Local energies for hard-core bosons on an open chain of six sites

The bonds ⟨ij⟩ are 1–2, 2–3, 3–4, 4–5, 5–6. N bosons, at most one to a site, have H = Σ [V nᵢnⱼ − t(bᵢ†bⱼ + bⱼ†bᵢ)]. Enclose the lowest eigenvalue E₀ for
  (a) N = 2; t = 1; V = 6
  (b) N = 2; t = 1; V = −4
  (c) N = 2; t = 2 on 3–4 and 1 elsewhere; V = −1

Bounds are rounded outwards (lower ones down, upper ones up). Percentages come from the rounded numbers as printed.

(a) No off-diagonal element is positive, so by Perron–Frobenius some ground state is nonnegative and has every symmetry. Up to the site permutation (1 6)(2 5)(3 4), the amplitudes (with their weights) are ψ₁ on 110000 (2), ψ₂ on 101000 (2), ψ₃ on 100100 (2), ψ₄ on 100010 (2), ψ₅ on 100001 (1), ψ₆ on 011000 (2), ψ₇ on 010100 (2), ψ₈ on 010010 (1), ψ₉ on 001100 (1). The weight w counts the configurations that share an amplitude. H is symmetric for the squared norm Σ wψ², and ⟨H⟩ = Σ wψ(Hψ)/Σ wψ². On the amplitudes, H acts as
  (Hψ)₁ = 6ψ₁ − ψ₂
  (Hψ)₂ = −ψ₁ − ψ₃ − ψ₆
  (Hψ)₃ = −ψ₂ − ψ₄ − ψ₇
  (Hψ)₄ = −ψ₃ − ψ₅ − ψ₈
  (Hψ)₅ = −2ψ₄
  (Hψ)₆ = −ψ₂ + 6ψ₆ − ψ₇
  (Hψ)₇ = −ψ₃ − ψ₆ − ψ₈ − ψ₉
  (Hψ)₈ = −2ψ₄ − 2ψ₇
  (Hψ)₉ = −2ψ₇ + 6ψ₉
The row sums are 5, −3, −3, −3, −2, 4, −4, −4, 4, so E₀ ≥ −4 (Gershgorin).

For any positive ψ, the lowest level is a weighted average of the entry-by-entry ratios Hψ/ψ, as the overlap of ψ with that nonnegative ground state shows. So the least ratio is a lower bound (Barta), while ⟨H⟩ is an upper bound. ψ = (1, 2, 3, 3, 2, 1, 3, 4, 1) gives Hψ = (4, −5, −8, −9, −6, 1, −9, −12, 0), with ratios of about 4, −2.5, −2.67, −3, −3, 1, −3, −3, 0. The least gives E₀ ≥ −3, and ⟨H⟩ = (8 − 20 − 48 − 54 − 12 + 2 − 54 − 48)/(2 + 8 + 18 + 18 + 4 + 2 + 18 + 16 + 1) = −226/87 ≤ −2.5977.

ψ = (1, 5, 11, 14, 10, 2, 12, 18, 3) gives Hψ = (1, −14, −31, −39, −28, −5, −34, −52, −6), with ratios of about 1, −2.8, −2.82, −2.79, −2.8, −2.5, −2.83, −2.89, −2. The least gives E₀ ≥ −26/9 ≥ −2.8889, and ⟨H⟩ = (2 − 140 − 682 − 1092 − 280 − 20 − 816 − 936 − 18)/(2 + 50 + 242 + 392 + 100 + 8 + 288 + 324 + 9) = −3982/1415 ≤ −2.8141.

Hence −2.8889 ≤ E₀ ≤ −2.8141, a gap of 2.7% of the trial energy's depth below the best unsymmetrized configuration (at 0). Numerically (uncertified) E₀ ≈ −2.8177, so the lower bound has 95% of the slack.

(b) Now
  (Hψ)₁ = −4ψ₁ − ψ₂
  (Hψ)₂ = −ψ₁ − ψ₃ − ψ₆
  (Hψ)₃ = −ψ₂ − ψ₄ − ψ₇
  (Hψ)₄ = −ψ₃ − ψ₅ − ψ₈
  (Hψ)₅ = −2ψ₄
  (Hψ)₆ = −ψ₂ − 4ψ₆ − ψ₇
  (Hψ)₇ = −ψ₃ − ψ₆ − ψ₈ − ψ₉
  (Hψ)₈ = −2ψ₄ − 2ψ₇
  (Hψ)₉ = −2ψ₇ − 4ψ₉
The row sums are −5, −3, −3, −3, −2, −6, −4, −4, −6, so E₀ ≥ −6.

ψ = (1, 1, 1, 1, 1, 3, 2, 2, 4) gives Hψ = (−5, −5, −4, −4, −2, −15, −10, −6, −20), with ratios −5, −5, −4, −4, −2, −5, −5, −3, −5. The least gives E₀ ≥ −5, and ⟨H⟩ = (−10 − 10 − 8 − 8 − 2 − 90 − 40 − 12 − 80)/(2 + 2 + 2 + 2 + 1 + 18 + 8 + 4 + 16) = −52/11 ≤ −4.7272.

ψ = (7, 6, 4, 3, 2, 16, 9, 5, 19) gives Hψ = (−34, −27, −18, −11, −6, −79, −44, −24, −94), with ratios of about −4.86, −4.5, −4.5, −3.67, −3, −4.94, −4.89, −4.8, −4.95. The least gives E₀ ≥ −94/19 ≥ −4.9474, and ⟨H⟩ = (−476 − 324 − 144 − 66 − 12 − 2528 − 792 − 120 − 1786)/(98 + 72 + 32 + 18 + 4 + 512 + 162 + 25 + 361) = −1562/321 ≤ −4.8660.

Hence −4.9474 ≤ E₀ ≤ −4.8660, a gap of 9.4% of the trial energy's depth below the best unsymmetrized configuration (at −4). Numerically E₀ ≈ −4.8840, so the lower bound has 78% of the slack.

(c) Now
  (Hψ)₁ = −ψ₁ − ψ₂
  (Hψ)₂ = −ψ₁ − 2ψ₃ − ψ₆
  (Hψ)₃ = −2ψ₂ − ψ₄ − ψ₇
  (Hψ)₄ = −ψ₃ − ψ₅ − ψ₈
  (Hψ)₅ = −2ψ₄
  (Hψ)₆ = −ψ₂ − ψ₆ − 2ψ₇
  (Hψ)₇ = −ψ₃ − 2ψ₆ − ψ₈ − ψ₉
  (Hψ)₈ = −2ψ₄ − 2ψ₇
  (Hψ)₉ = −2ψ₇ − ψ₉
The row sums are −2, −4, −4, −3, −2, −4, −5, −4, −3, so E₀ ≥ −5.

ψ = (1, 3, 3, 2, 1, 4, 4, 3, 3) gives Hψ = (−4, −11, −12, −7, −4, −15, −17, −12, −11), with ratios of about −4, −3.67, −4, −3.5, −4, −3.75, −4.25, −4, −3.67. The least gives E₀ ≥ −17/4 = −4.25, and ⟨H⟩ = (−8 − 66 − 72 − 28 − 4 − 120 − 136 − 36 − 33)/(2 + 18 + 18 + 8 + 1 + 32 + 32 + 9 + 9) = −503/129 ≤ −3.8992.

ψ = (5, 13, 14, 9, 5, 18, 20, 15, 14) gives Hψ = (−18, −51, −55, −34, −18, −71, −79, −58, −54), with ratios of about −3.6, −3.92, −3.93, −3.78, −3.6, −3.94, −3.95, −3.87, −3.86. The least gives E₀ ≥ −3.95, and ⟨H⟩ = (−180 − 1326 − 1540 − 612 − 90 − 2556 − 3160 − 870 − 756)/(50 + 338 + 392 + 162 + 25 + 648 + 800 + 225 + 196) = −5545/1418 ≤ −3.9104.

Hence −3.95 ≤ E₀ ≤ −3.9104, a gap of 1.4% of the trial energy's depth below the best unsymmetrized configuration (at −1). Numerically E₀ ≈ −3.9123, so the lower bound has 95% of the slack.